Spectral gap of a quantum graph with ten vertices and ten wires

The wires are AB, AE, AH, CD, CJ, DE, DF of length 1; BC, BI, EG of length 3. The Hamiltonian is −d²/dx², with ψ continuous and outgoing slopes that add up to zero at each vertex, so λ₁ = 0. Bound the gap λ₂. How far does it rise when two vertices are merged?

Bounds are rounded outwards (lower ones down, upper ones up). Percentages and ratios come from the printed bounds.

Cutting AH, BI, CJ, DF or EG disconnects the graph, so rearrangement compares it only with an interval of the same length 16 (Nicaise): λ₂ ≥ π²/256 ≥ 0.0385.

From above, take ψ linear on each wire, with A = 0, B = 2, C = −1, D = −2, E = −2, F = −2, G = −6, H = 0, I = 7, J = −1.

wire | ℓ | ∫ψ′² | ∫ψ | ∫ψ²
AB | 1 | 4 | 1 | 4/3
AE | 1 | 4 | −1 | 4/3
AH | 1 | 0 | 0 | 0
BC | 3 | 3 | 3/2 | 3
BI | 3 | 25/3 | 27/2 | 67
CD | 1 | 1 | −3/2 | 7/3
CJ | 1 | 0 | −1 | 1
DE | 1 | 0 | −2 | 4
DF | 1 | 0 | −2 | 4
EG | 3 | 16/3 | −12 | 52
all | 16 | 77/3 | −7/2 | 136

With its mean removed, λ₂ ≤ (77/3)/(136 − (−7/2)²/16) = 4928/25965 ≤ 0.1898.

On all such functions, ∫ψ′² − 0.18∫ψ² has the diagonal (2.82, 1.247, 2.033, 2.82, 2.033, 0.94, 0.1533, 0.94, 0.1533, 0.94) and the off-diagonals −1.03 for ℓ = 1 and −0.4233 for ℓ = 3. Of its pivots 2.82, 0.870, 1.83, 2.24, 0.903, 0.165, −0.406, 0.890, 0.033, 0.304, one is negative, so these functions' gap exceeds 0.18. The rest of a general ψ vanishes at the vertices, adds its energy without a cross term, and costs at least π²/9. By Cauchy–Schwarz, 1/λ₂ ≤ 1/0.18 + 9/π², so λ₂ ≥ 0.1546. Dividing the wires into equal elements, the same two arguments give:

length | nodes | lower | upper | width/upper | time
1 | 16 | 0.1666 | 0.1696 | 1.8% | 2 ms
1/2 | 32 | 0.16704 | 0.16776 | 0.43% | 2 ms
1/4 | 64 | 0.16714 | 0.16732 | 0.11% | 3 ms
1/8 | 128 | 0.167166 | 0.167211 | 0.027% | 10 ms

On a wire of length ℓ, a solution of energy k² is fixed by its end values, which allows an exact count. The number of levels below k² is Σ⌊kℓ/π⌋ plus the number of negative Gaussian pivots of the vertex matrix with diagonal Σ cot kℓ and off-diagonals −1/sin kℓ.

Here every kℓ is below π, so only the pivots count.

k | pivots, A to J | count
0.40886 | 6.92, 2.11, 4.44, 5.50, 2.22, 0.430, −1.01, 2.05, 0.015, 0.0049 | 1
0.40887 | 6.92, 2.11, 4.44, 5.50, 2.22, 0.430, −1.01, 2.05, 0.015, −0.00024 | 2

The count alone gives 0.1671664 ≤ λ₂ ≤ 0.1671747, and its lower bound is 4.3 times the first one.

Merging is one constraint, so the new gap lies between λ₂ and λ₃. The same count gives λ₃ ≤ 0.2598, and is repeated for eight of the 45 pairs, starting where the trial ψ differs most.

merged | trial ψ at its vertices | new λ₂ ≥ | new λ₂ ≤ | change of midpoint
G with I | −6, 7 | 0.25697 | 0.25698 | +54%
I with J | 7, −1 | 0.19978 | 0.19979 | +20%
C with G | −1, −6 | 0.18277 | 0.18278 | +9.3%
E with G | −2, −6 | 0.18539 | 0.18540 | +11%
A with E | 0, −2 | 0.20068 | 0.20069 | +20%
A with C | 0, −1 | 0.16888 | 0.16889 | +1.0%
D with J | −2, −1 | 0.16891 | 0.16892 | +1.0%
D with E | −2, −2 | 0.16768 | 0.16769 | +0.31%

Among these, the largest rise is 54%, for G with I.